Two qubits with ZZ coupling, and two modes with transverse and anisotropic coupling

With Pauli matrices X, Y, Z and untruncated oscillators a and b, in units of a's quantum,
H = Z₁ + Z₂ + Z₁Z₂ + a†a + 0.5b†b + 0.6(X₁ + X₂)(a + a†) + [(0.5X₂ − 0.25iY₂)b† + h.c.].
Bound the ground energy E from below, by sums of squares and by constraints on the ground state's moments.

Bounds are rounded outwards (lower ones down, upper ones up). Gaps and percentages come from the printed numbers, unless stated otherwise.

H is real and commutes with Z₁Z₂(−1)^(a†a + b†b). A Ritz state with up to 16 quanta gives E ≤ −2.437147, which is S ≈ 1.44 below the uncoupled level at −1.000. Dropping the squares A†A with A = 0.6(X₁ + X₂) + a and 0.5A†A with A = X₂ − 0.5iY₂ + b leaves −1.345 + Z₁ + 0.5Z₂ − 0.72X₁X₂ + Z₁Z₂, so E ≥ −3.2216, a gap of 0.54 S.

Any other squares A†A may be dropped too, if what remains acts on the qubits alone. Letting A combine a, a†, b, b† and qubit operators of the same symmetry gives −2.6028, closing 79% of that gap. Further terms in A, the best pair first, with the runners-up in brackets:
Z₁Z₂a and Z₁Z₂a†: −2.5199, 89% closed (in their place, the pair with Z₂a would reach about −2.5234 and that with Z₂b −2.5245).
Z₂b and Z₂b†: −2.4888, 93% closed (in their place, the pair with Z₁Z₂b would reach about −2.4964 and that with Y₁Y₂b −2.5064).
iX₁Y₂b and iX₁Y₂b†: −2.4809, 94% closed (in their place, the pair with X₁X₂b would reach about −2.4816 and that with X₁X₂a −2.4824).

Pruned and rounded, such a certificate is H = R + Σ Qᵢⱼvᵢ†vⱼ, with Q positive semidefinite and given by its lower triangle:
v = (X₁, iY₁, X₂, iY₂, X₁Z₂, iY₁Z₂, a, b, b†, Z₁Z₂a, Z₁Z₂a†),
Q = [0.452; −0.206, 0.106; 0.22, −0.038, 0.92; −0.121, 0.083, −0.077, 0.229; 0.242, −0.162, −0.138, −0.22, 0.373; −0.338, 0.181, −0.083, 0.127, −0.294, 0.379; 0.452, −0.139, 0.6, 0, −0.06, −0.126, 0.923; −0.008, 0.003, 0.442, −0.192, 0.036, −0.042, 0, 0.45; 0.008, 0.003, 0.058, 0.058, −0.036, −0.042, 0, 0, 0.05; 0.009, −0.007, 0.013, −0.029, 0.023, −0.008, 0, 0.028, −0.009, 0.005; −0.117, 0.067, 0.013, 0.029, −0.116, 0.156, 0, 0.009, −0.028, 0, 0.072].
Expanding reproduces H's terms with oscillators, for example:
X₁a: 0.452 − 0.008 + 0.156 = 0.6
X₂a: 0.6
X₂b: 0.442 + 0.058 = 0.5
iY₂b: 0.192 + 0.058 = 0.25
a†a: 0.923 + 0.005 + 0.072 = 1
b†b: 0.45 + 0.05 = 0.5
iY₁a: 0.139 − 0.023 − 0.116 = 0
X₁b: −0.008 + 0.008 = 0
iY₁b: −0.003 + 0.003 = 0
X₁Z₂a: −0.007 + 0.067 − 0.06 = 0
What remains is R = −2.581, so E ≥ −2.581. This short version closes 82% of the first gap.

Allowing every A that is linear in the oscillators is the same as minimizing ⟨H⟩ over moments of degree 2 with all ⟨A†A⟩ ≥ 0, and gives −2.4747. An eigenstate also has ⟨[H, O]⟩ = 0, which that optimum violates. Of the most violated cases, these four gain most, with shares from unrounded bounds:
[H, X₂b] = −0.5 − 0.25Z₂ − 0.5X₂b + 2iY₂b + 2iZ₁Y₂b + 0.5(Z₂b² − Z₂b†b) has the mean 0.12. Imposed alone, it closes 26% of what is left.
[H, X₂a] = −0.6 − 0.6X₁X₂ − X₂a + 2iY₂a + 2iZ₁Y₂a + 0.5(Z₂ab − Z₂b†a) has the mean 0.11. Imposed alone, it closes 22% of what is left.
[H, Z₁X₂a] = −0.6Z₁ − 0.6iY₁X₂ + 2iY₂a − Z₁X₂a + 2iZ₁Y₂a − 1.2i(Y₁X₂a² + Y₁X₂a†a) + 0.5(Z₁Z₂ab − Z₁Z₂b†a) has the mean −0.13. Imposed alone, it closes 15% of what is left.
[H, Z₁X₂b] = −0.5Z₁ − 0.25Z₁Z₂ + 2iY₂b − 0.5Z₁X₂b + 2iZ₁Y₂b − 1.2i(Y₁X₂ab + Y₁X₂a†b) + 0.5(Z₁Z₂b² − Z₁Z₂b†b) has the mean −0.13. Imposed alone, it closes 12% of what is left.
A ground state has ⟨O†[H, O]⟩ ≥ 0 as well, since O cannot lower its energy. The cases that limit the fourth moments are
O = a²: ⟨1.2(X₁a†²a + X₂a†²a) + 2a†²a²⟩ ≤ 0.
O = ab: ⟨0.5X₂a†b†a − 0.25iY₂a†b†a + 0.6(X₁a†b†b + X₂a†b†b) + 1.5a†b†ab⟩ ≤ 0.
O = b²: ⟨X₂b†²b − 0.5iY₂b†²b + b†²b²⟩ ≤ 0.

In the table O runs over the products whose commutator fits the degree, and ⟨Oᵢ†[H, Oⱼ]⟩ is a positive matrix.
constraints | moments | lower bound | gap/S | time
degree 2: squares | 65 | −2.4747 | 0.026 | 20 ms
and [H, O] | 65 | −2.4449 | 0.0054 | 20 ms
and O†[H, O] | 65 | −2.4449 | 0.0054 | 50 ms
degree 4: squares alone | 291 | −2.4747 | 0.026 | 0.3 s
and O†[H, O] for O = a², ab, b² | 291 | −2.4452 | 0.0056 | 0.2 s
and [H, O] | 291 | −2.4392 | 0.0014 | 0.2 s
and O†[H, O] | 291 | −2.437162 | 1.0e-5 | 1 s
Squares of degree 4 alone gain nothing, as their quartic terms cannot cancel. The solver's residuals are bounded with the ground state's ‖aᵏψ‖ ≤ 1.2ᵏ and ‖bᵏψ‖ ≤ 1.5ᵏ, which follow from taking those powers for O. Maximizing ⟨H⟩ under the last row's constraints gives E ≤ −2.4301 with no trial state.

With ⟨H⟩ held below the Ritz bound, the sixth row encloses these moments of the equal mixture of ground states:
moment | first row's optimum (uncertified) | proved
⟨Z₁⟩ | −0.457 | [−0.507, −0.502]
⟨Z₂⟩ | −0.119 | [−0.15, −0.13]
⟨Z₁Z₂⟩ | −0.191 | [−0.13, −0.11]
⟨X₁a⟩ | −0.909 | [−0.91, −0.89]
⟨X₂a⟩ | −1.013 | [−1.01, −0.98]
⟨X₂b⟩ | −0.906 | [−0.89, −0.87]
⟨iY₂b⟩ | −0.091 | [−0.08, −0.05]
⟨a²⟩ | 1.153 | [1.12, 1.15]
⟨a†a⟩ | 1.102 | [1.07, 1.11]